Choosing moments to bound the energy of an acyclic C₁₂H₁₄ cation in the Hubbard model

The neutral parent is C₁₂H₁₄, with the SMILES [CH2]C(=C)C=C(C=C)C([CH2])=CC=C. Its 12 carbons, numbered in that order, have one π orbital each, and the 11 bonds are 1–2–3, 4–5–6–7, 8–9, 10–11–12, 2–4, 5–8 and 8–10. The Hamiltonian is H = −t Σ hᵢⱼ + U Σ nᵢ↑nᵢ↓, where hᵢⱼ = Σσ (c†ᵢσ cⱼσ + h.c.) hops along a bond. Here t = 1 and U = 8, so energies are in units of t.

E₀ is the lowest energy of this finite lattice model with 11 π electrons. Which of nine families of constraints raise a lower bound on it most?

Bounds are rounded outwards (lower ones down, upper ones up). Unless stated otherwise, gaps and percentages come from the printed numbers.

The Hückel levels are ±2.189, ±1.732, ±1.414, ±1, ±0.457 and 0 (twice), so 11 free electrons leave an open shell, with one in the two orbitals at 0, at a total of −13.58. With the interaction, the best determinant found, with Sᶻ = 3/2, gives E₀ ≤ −3.744, and a Lanczos vector of spin 3/2 over 731,808 determinants gives E₀ ≤ −5.142. Their difference, 1.398, serves as the correlation energy.

A ground state chosen with total Sᶻ = ½ makes the matrix ⟨A†B⟩ positive semidefinite for A, B in any list of operators, and has ⟨A†(Σnᵢ − 11)⟩ = ⟨A†(Sᶻ − ½)⟩ = 0, so the least ⟨H⟩ under these conditions is a lower bound. The first list has 1, cᵢσ, nᵢ, nᵢ↑nᵢ↓, cᵢ↑cᵢ↓, the spins Sᵢ and their adjoints. Averaging over the symmetry (1↔3) leaves 758 unknown moments, and the bound is −13.585, which up to rounding is no better than dropping the interaction. No state has the optimal moments found. They make atom 2 empty, single and double with probabilities p₀ = 0.000, p₁ = 1.000 and p₂ = 0.000, for which Cauchy–Schwarz limits √(⟨h₁₂⟩² + ⟨h₂₃⟩² + ⟨h₂₄⟩²) to √(8p₁)(√p₀ + √p₂) = 0.00, yet they have √(1.278² + 1.278² + 0.844²) = 1.99.

At atom 2 the equations of motion are
  [c₂↑, H] = −c₁↑ − c₃↑ − c₄↑ + 8n₂↓c₂↑,
  [n₂↓c₂↑, H] = 8n₂↓c₂↑ − (n₂↓c₁↑ − S⁻₂c₁↓ + c†₁↓c₂↑c₂↓) − (n₂↓c₃↑ − S⁻₂c₃↓ + c†₃↓c₂↑c₂↓) − (n₂↓c₄↑ − S⁻₂c₄↓ + c†₄↓c₂↑c₂↓).
They suggest some of these nine candidates, each taken together with adjoints, spin-rotated images and i ↔ j:
- Hubbard operators: nᵢ↓cᵢ↑ on the 12 atoms
- bond hops: c†ᵢσ cⱼσ′ on the 11 bonds
- bond pairs: cᵢσ cⱼσ′ on the 11 bonds
- spin-dressed electrons: Sᶻᵢcⱼ↑ + S⁻ᵢcⱼ↓ on the 11 bonds
- pair-dressed holes: c†ⱼ↓cᵢ↑cᵢ↓ on the 11 bonds
- spin-dressed Hubbard operators: Sᶻᵢ(nⱼ↓ − ½)cⱼ↑ + S⁻ᵢ(nⱼ↑ − ½)cⱼ↓ on the 11 bonds
- two-site density matrices: ρ ⪰ 0 on the 11 bonds
- three-site density matrices: ρ ⪰ 0 on the 13 connected triples
- stationarity conditions: ⟨[H, A†B]⟩ = 0, true of any eigenstate, for A and B of the form cᵢ↑ or nᵢ↓cᵢ↑

Each round tries every candidate left. The table gives the share of the remaining gap that it closes, and the best is kept. A row ends when its family is kept, and too large means over 3500 moments. Nothing tried in round 3 reaches 2%, so we stop there. Figures for sets whose bounds aren't printed use unrounded values.

candidate | round 1 | round 2 | round 3
Hubbard operators | 79% | 39% | too large
bond hops | 73% | too large | too large
bond pairs | 54% | 27% | too large
spin-dressed electrons | 0% | 44%
pair-dressed holes | 52% | 6% | too large
spin-dressed Hubbard operators | 0% | 27% | too large
two-site density matrices | 54% | 0% | 0%
three-site density matrices | 87%
stationarity conditions | 0% | 11% | too large

round | added | moments | largest block | seconds for the kept set | E₀ ≥ | gap/correlation energy
1 | three-site density matrices | 2799 | 32 | 9.0 | −6.253 | 79%
2 | spin-dressed electrons | 3343 | 32 | 18 | −5.766 | 45%

The spin-dressed electrons work together with the three-site density matrices: they raise the bound by under 0.001 in round 1, but by 0.487 in round 2. Once the three-site density matrices are in, the gain from Hubbard operators falls from 6.687 to 0.438.

Here are some uncertified moments of the optima found, beside the symmetry-averaged trial state's.

moment | round 1 | round 2 | trial state
⟨n₁⟩ | 0.938 | 0.944 | 0.968
⟨n₂⟩ | 0.935 | 0.928 | 0.906
⟨n₄⟩ | 0.873 | 0.879 | 0.838
⟨n₅⟩ | 0.875 | 0.870 | 0.761
⟨n₆⟩ | 0.905 | 0.925 | 0.911
⟨n₁↑n₁↓⟩ | 0.017 | 0.015 | 0.015
⟨n₂↑n₂↓⟩ | 0.061 | 0.050 | 0.043
⟨n₄↑n₄↓⟩ | 0.039 | 0.031 | 0.025
⟨n₅↑n₅↓⟩ | 0.060 | 0.046 | 0.032
⟨n₆↑n₆↓⟩ | 0.039 | 0.035 | 0.033
⟨h₁₂⟩ | 0.799 | 0.703 | 0.634
⟨h₂₄⟩ | 0.921 | 0.784 | 0.715
⟨h₄₅⟩ | 0.996 | 0.889 | 0.790
⟨h₅₆⟩ | 0.921 | 0.735 | 0.621
⟨h₅₈⟩ | 1.047 | 0.851 | 0.754
⟨S₁·S₂⟩ | −0.393 | −0.321 | −0.326
⟨S₂·S₄⟩ | −0.358 | −0.278 | −0.243
⟨S₄·S₅⟩ | −0.342 | −0.299 | −0.188
⟨S₅·S₆⟩ | −0.335 | −0.226 | −0.126

The mean occupations per one-electron orbital, each rounded on its own, are:

level | round 1 | round 2 | trial state
−2.189 | 1.903 | 1.764 | 1.640
−1.732 | 1.851 | 1.661 | 1.552
−1.414 | 1.743 | 1.590 | 1.492
−1.000 | 1.468 | 1.452 | 1.401
−0.457 | 0.928 | 1.051 | 0.953
0.000 | 0.803 | 0.784 | 0.994
0.457 | 0.308 | 0.575 | 0.448
1.000 | 0.292 | 0.457 | 0.490
1.414 | 0.303 | 0.327 | 0.402
1.732 | 0.232 | 0.310 | 0.365
2.189 | 0.366 | 0.246 | 0.268

With the multipliers checked in interval arithmetic, the families kept give −5.766 ≤ E₀ ≤ −5.142. For other values of U, here is the bracket with the first list and Hubbard operators, and the share of it that one more family closes. Families that would need 1800 moments or more in the original model are left out.

U | 1 | 2 | 4 | 16
E₀ ≤ | −11.374 | −9.631 | −7.278 | −3.736
E₀ ≥ | −11.680 | −10.375 | −8.646 | −5.597
bond pairs | 0% | 0% | 0% | <0.1%
two-site density matrices | 4% | 5% | 11% | 57%
stationarity conditions | 1% | 1% | 1% | 1%